Casimir inequalities for the spin-(½, 1, ½, ½) Heisenberg four-leg tube

Each cell n ∈ ℤ has spins aₙ, bₙ, cₙ and dₙ of lengths ½, 1, ½ and ½ (ħ = 1), and

H = Σₙ [4 (aₙ·aₙ₊₁ + bₙ·bₙ₊₁ + cₙ·cₙ₊₁ + dₙ·dₙ₊₁) + 3 (aₙ·bₙ + aₙ·cₙ + bₙ·dₙ + cₙ·dₙ)].

Bound the ground-state energy per cell, e, in exact rationals by adding angular momenta.

Bounds and percentage ranges are rounded outwards (lower ends down, upper ends up), but a fraction's decimal after ≈ is rounded to the nearest. The gap and percentages come from the printed bounds.

Averaged over n, let x = ⟨aₙ·aₙ₊₁ + dₙ·dₙ₊₁⟩/2, y = ⟨bₙ·bₙ₊₁⟩, z = ⟨cₙ·cₙ₊₁⟩, u = ⟨aₙ·bₙ + bₙ·dₙ⟩/2 and v = ⟨aₙ·cₙ + cₙ·dₙ⟩/2, so that e = 8x + 4y + 4z + 6u + 6v. A block here is two groups of spins, with one coupling inside each and one between them. The pairs in a group of total length A add up to [A(A + 1) − Σs(s + 1)]/2, and groups of lengths A ≥ B have a scalar product in [−B(A + 1), AB]. A block's lowest level, averaged over its images under the lattice's symmetries, is a linear inequality on the means, and a linear program combines these.

Single bonds give x ≥ −3/4, y ≥ −2, z ≥ −3/4, u ≥ −1 and v ≥ −3/4, so e ≥ −6 − 8 − 3 − 6 − 9/2 = −55/2 = −27.5.

Blocks of three spins:
- a₂·(a₁ + a₃) ≥ −½×(1 + 1), so x ≥ −1/2 (the last optimum had −3/4).
- b₂·(b₁ + b₃) ≥ −1×(2 + 1), so y ≥ −3/2 (was −2).
- c₂·(c₁ + c₃) ≥ −½×(1 + 1), so z ≥ −1/2 (was −3/4).
- a₁·(b₁ + c₁) ≥ −½×(3/2 + 1), so u + v ≥ −5/4 (was −7/4).
Then e = 8x + 4y + 4z + 6(u + v) ≥ −4 − 6 − 2 − 15/2 = −39/2 = −19.5. An optimal point is x = −1/2, y = −3/2, z = −1/2, u = −3/4, v = −1/2.

Blocks of four spins:
- a₂·(a₁ + b₂ + a₃) ≥ −½×(2 + 1), so 2x + u ≥ −3/2 (was −7/4).
- a₁·(b₁ + c₁ + a₂) ≥ −½×(2 + 1), so x + u + v ≥ −3/2 (was −7/4).
- a₂·(a₁ + c₂ + a₃) ≥ −½×(3/2 + 1), so 2x + v ≥ −5/4 (was −3/2).
- b₂·(b₁ + a₂ + b₃) ≥ −1×(5/2 + 1), so 2y + u ≥ −7/2 (was −15/4).
- c₂·(c₁ + a₂ + c₃) ≥ −½×(3/2 + 1), so 2z + v ≥ −5/4 (was −3/2).
Then e = (4/3)(2x + u) + (8/3)(x + u + v) + (4/3)(2x + v) + 2(2y + u) + 2(2z + v) ≥ −2 − 4 − 5/3 − 7 − 5/2 = −103/6 ≈ −17.1667. An optimal point is x = −5/12, y = −17/12, z = −5/12, u = −2/3, v = −5/12.

Blocks of five spins:
- a₂·(a₁ + b₂ + c₂ + a₃) ≥ −½×(5/2 + 1), so 2x + u + v ≥ −7/4 (was −23/12).
- c₂·(c₁ + a₂ + d₂ + c₃) ≥ −½×(2 + 1), so z + v ≥ −3/4 (was −5/6).
Then e = 2(2x + u) + 2(2x + u + v) + 2(2y + u) + 4(z + v) ≥ −3 − 7/2 − 7 − 3 = −33/2 = −16.5. An optimal point is x = −1/2, y = −3/2, z = −1/2, u = −1/2, v = −1/4. Such blocks of six gain nothing in x, y, z, u and v alone.

All two-group blocks of up to six among nine consecutive spins (ordered a₁, b₁, c₁, d₁, a₂, …), with 18 unknowns, stay at −33/2.

From above, take products of blocks in which two groups at full length are coupled to their least total spin. The projection theorem gives the moments, and a bond between blocks has their product. Periods of 1 and 2 cells were searched.
- Single spins, repeated every two cells: point a₁, d₁, b₂, c₂ up and b₁, c₁, a₂, d₂ down. Then x = −1/4, y = −1, z = −1/4, u = −1/2 and v = −1/4, so e ≤ −23/2 = −11.5.
- Pairs: nothing lower was found.
- Up to four spins: nothing lower was found.

Numerically, weighted clusters of 11 spins certify e ≥ −15.923 (0.6 s for the best cluster tried), and a matrix-product state of bond dimension 32 certifies e ≤ −14.626 (2 s). The gap between the rational bounds −33/2 and −23/2 is 5.00, about 34% of |e| ≈ 14.626. By the numerical bounds, the rational lower bound's own error is 11 to 38% of that gap.

The matrix-product state has x = −0.3401, y = −1.2495, z = −0.3611, u = −0.5981 and v = −0.3123 (uncertified). Its excess over −33/2, which includes its own error, is the sum of each inequality's slack times its multiplier:

inequality | slack | multiplier | product
2x + u ≥ −3/2 | 0.2217 | 2 | 0.4434
2x + u + v ≥ −7/4 | 0.1594 | 2 | 0.3188
2y + u ≥ −7/2 | 0.4029 | 2 | 0.8058
z + v ≥ −3/4 | 0.0766 | 4 | 0.3064

These products, from the rounded means, add up to 1.8744.

With coupling J on the u and v bonds, e = 8x + 4y + 4z + 2Ju + 2Jv. Other blocks then matter too:
- b₂·(b₁ + a₂ + d₂ + b₃) ≥ −1×(3 + 1), so y + u ≥ −2.

J | optimal x, y, z, u, v | e ≥
0 to 4 | −1/2, −3/2, −1/2, −1/2, −1/4 | −12 − (3/2)J
4 to 16 | −1/4, −5/4, −1/4, −3/4, −1/2 | −8 − (5/2)J